Torsional levels of thiophene-3-thiol

Let φ be the C(also bonded to H and S)–C–S–H dihedral angle of thiophene-3-thiol (SMILES Sc1ccsc1). In cm⁻¹, on 2π-periodic functions,

H = −F d²/dφ² + V, F = 9.75, V = 115 + 28 cos φ + 76 cos 2φ − 58 cos 3φ + 10 cos 4φ − 5 cos 5φ.

V was fitted to MP2/def2-TZVP energies along a relaxed scan (rms error 3 cm⁻¹), and F to the inverse reduced moment of inertia; the rounded numbers define H. Let E₀ < E₁ < … be the levels whose states are even in φ. Bound the ground level E₀ and the spacings above it, and find what they prove about the shape of thiophene-3-thiol. All claims are about this model, not about experiment.

Bounds, including derived ones, the tabulated min U and any figure marked "at least", are rounded outwards (lower ones down, upper ones up). Percentages come from the printed numbers.

Between 0° and 180°, V peaks at 32° (176.7) and 180° (236.0). The well at 0° has V = 166.00 and V″ = 155.00, so its harmonic quantum is √(2·9.75·155.00) = 54.98 and its harmonic ground level 193.49. The well at 116° has V = 0.60 and V″ = 648.04, so its harmonic quantum is √(2·9.75·648.04) = 112.41 and its harmonic ground level 56.81.

For any S(φ), Barta's inequality with exp S gives E₀ ≥ min U, where U = V − 9.75(S″ + S′²). A cosine series S makes U a polynomial in cos φ, whose minimum is checked by Sturm's theorem.

S = −1.96 cos φ − 1.04 cos 2φ gives U ≈ 75.2 − 30.9 cos φ + 54.2 cos 2φ − 18.3 cos 3φ + 31.1 cos 4φ − 5.0 cos 5φ, with the minima 32.2 at 56° and 32.1 at 121°.

S = −0.708 cos φ − 0.594 cos 2φ + 0.335 cos 3φ gives a U with the minima 43.54 at 91° and 43.56 at 127°.

S = −1.593 cos φ − 1.2806 cos 2φ + 0.085 cos 3φ − 0.109 cos 4φ gives a U with the minima 47.55 at 37°, 47.54 at 97° and 47.57 at 130°.

cosines in S | best min U found | distance to the upper bound 51.871980, relative to the zero-point energy 51.3 | time
1 | 0.6 | 99.9% | 70 ms
2 | 32.1 | 39% | 100 ms
3 | 43.5 | 16% | 100 ms
4 | 47.5 | 8.5% | 200 ms
6 | 50.3 | 3.1% | 300 ms
8 | 51.18 | 1.3% | 400 ms
12 | 51.67 | 0.39% | 800 ms

Excited levels need another argument. Keep cos mφ for m ≤ M. Within the omitted waves H ≥ 9.75m², and only the first 5 of them couple back, so a finite matrix bounds every level from below. That floor passes E₂ only from m ≈ √(182.7/9.75) = 4.3. The upper ends are Ritz values, and the results after this table use M = 14.

M | E₀ | E₂ | time
4 | [50.7, 54.0] | [176.6, 185.7] | 7 ms
6 | [51.869, 51.885] | [182.58, 182.94] | 9 ms
8 | [51.8716, 51.8745] | [182.67964, 182.68053] | 8 ms
10 | [51.871978, 51.871988] | [182.67973, 182.67992] | 10 ms
12 | [51.871979, 51.871980] | [182.679748, 182.679750] | 10 ms
14 | [51.871979, 51.871980] | [182.679748, 182.679749] | 10 ms

In this table Barta's bound with 4 cosines is passed at M = 4. The lowest harmonic level, 56.81, is too high by at least 4.9.

With E₁ in [139.6297, 139.6298], the spacing E₁ − E₀ is 87.757 to 87.758. The same truncation works in the other sector, where the bounds are subtracted before rounding. Among sin mφ, the lowest level is 0.35046 to 0.35047 above E₀. E₀ is about 124.8 below the lowest peak, at 32°.

Which levels belong to the well at 0°? A Ritz vector's residual, over the certified distance to the neighbouring levels, bounds the error in any probability (Davis–Kahan), here by 0.0002. The weights from 0° to 32°, with its symmetric images, are:

level | energy | weight
E₀ | [51.871979, 51.871980] | ≤ 0.001
E₁ | [139.6297, 139.6298] | [0.029, 0.031]
E₂ | [182.679748, 182.679749] | [0.547, 0.548]

So E₂ is the first of these levels to lie mostly in that range. But it is above the well's rim, 176.7, so it is not a separate conformer.

Gaps and ratios use the printed bounds unless stated. Intermediate decimals and uncertified values are each rounded from full precision.